10 repelling beads joined by 11 springs

Classical beads a to j move in three dimensions. Each of the springs ab, ad, bc, cd, ce, cf, fg, fi, fj, gh, hi has the energy r²/2, and each of the 45 pairs of beads adds 1/r², r being their distance. Springs can cross. Enclose the lowest energy E₀.

Bounds are rounded outwards (lower ones down, upper ones up), the best c down, and energies in other dimensions up. Unless stated otherwise, gaps come from the printed bounds.

For any w > 0, 1/r² ≥ m(w) − wr²/2 with m = √(2w), and equality at w = 2/r⁴. Giving each pair a weight w leaves Σ m(w) plus a quadratic form in the positions, with the matrix Ω = L − L(w), where L is the springs' graph Laplacian and L(w) that of the weights. So Ω ⪰ 0 proves E₀ ≥ Σ m(w).

Equal weights. The degrees are 2, 2, 4, 2, 1, 4, 2, 2, 2, 1, and det(λ − L) = λ(λ − 2)²(λ³ − 8λ² + 18λ − 10)(λ⁴ − 10λ³ + 28λ² − 22λ + 4). Its lowest nonzero root, 0.26017, must cover the eigenvalue 10w of L(w), so w = 0.02601 (rounded down) and E₀ ≥ 10.26.

Paths. There are 11, 14, 13, 6, 1 pairs at graph distances D = 1, 2, 3, 4, 5. Try w = c/D⁴. By Cauchy–Schwarz a pair's r² is at most D times the sum of r² along a shortest path, so it loads each spring there by c/D³, shared equally among such paths. The loads, divided by c, are
cf: 1 + 6/8 + 11/27 + 6/64 + 1/125 = 2.2592
bc cd fg fi: 1 + 3/8 + 4/27 + (5/2)/64 + (1/2)/125 = 1.5662
ce fj: 1 + 3/8 + 4/27 + 1/64 = 1.5388
ab ad gh hi: 1 + 1/8 + 1/27 + (3/2)/64 + (1/2)/125 = 1.1895
Loads up to 1 keep Ω ⪰ 0, so c ≈ 0.4426. The unrounded c gives m ≈ 0.9409, 0.2352, 0.1045, 0.0588, 0.0376 and E₀ ≥ 15.39. Testing Ω directly allows c = 0.5919, for 17.79.

Free weights. E is convex in the Gram matrix of the beads, so its minimum in 9 dimensions is easy to find, and its unrounded distances give the best w, here rounded down.
pairs | D | r | w | m | r in 3D
ab ad gh hi | 1 | 1.264 | 0.783 | 1.25140 | 1.26
bc cd fg fi | 1 | 1.402 | 0.517 | 1.01686 | 1.40
ce fj | 1 | 1.366 | 0.574 | 1.07145 | 1.37
cf | 1 | 1.642 | 0.275 | 0.74162 | 1.65
ac fh | 2 | 2.092 | 0.104 | 0.45607 | 2.10
bd gi | 2 | 1.648 | 0.271 | 0.73621 | 1.64
be de gj ij | 2 | 2.229 | 0.081 | 0.40249 | 2.21–2.22
bf cg ci df | 2 | 2.749 | 0.035 | 0.26458 | 2.76–2.77
cj ef | 2 | 2.432 | 0.0571 | 0.33793 | 2.44
ae hj | 3 | 2.878 | 0.0291 | 0.24125 | 2.87
af ch | 3 | 3.530 | 0.0128 | 0.16000 | 3.55
bg bi dg di | 3 | 3.743 | 0.0101 | 0.14213 | 3.47–4.05
bj dj eg ei | 3 | 3.382 | 0.0152 | 0.17436 | 3.11–3.74
ej | 3 | 3.088 | 0.022 | 0.20976 | 3.02
ag ai bh dh | 4 | 4.505 | 0.00485 | 0.09849 | 4.27–4.72
aj eh | 4 | 4.113 | 0.00699 | 0.11824 | 4.20
ah | 5 | 5.269 | 0.00259 | 0.07197 | 5.25
Ω has the diagonal 0.269, 0.273, 1.873, 0.273, 0.118, 1.873, 0.273, 0.269, 0.273, 0.118, and exact elimination finds only the positive pivots 0.269, 0.1, 0.201, 0.003, 0.002, 0.212, 0.01, 0.003, 0.0007. So E₀ ≥ 20.666. Weights of 14 digits (<0.01 s) give 20.681, and with the best of 150 descents in 3D,
20.681 ≤ E₀ ≤ 20.700.

Relative to the upper bound, the gap is 50% with equal weights, 26% with paths, 14% with the best c and 0.092% with free weights. The relaxed optimum spans 5 dimensions (numerically), with Σx² = 29.5, 3.87, 3.19, 1.36, 1.36 along its principal axes. The trial has Σx² = 29.7, 5.58, 4.19. Of the gap, from unrounded values, 0.3% is the quadratic form Ω, and the tangents lose 99.7%, led by the rows of bj (65.6%), bg (19.1%) and ag (10.9%). The best energies found in 1D (32.596) and in 2D (20.950) obey the same bound.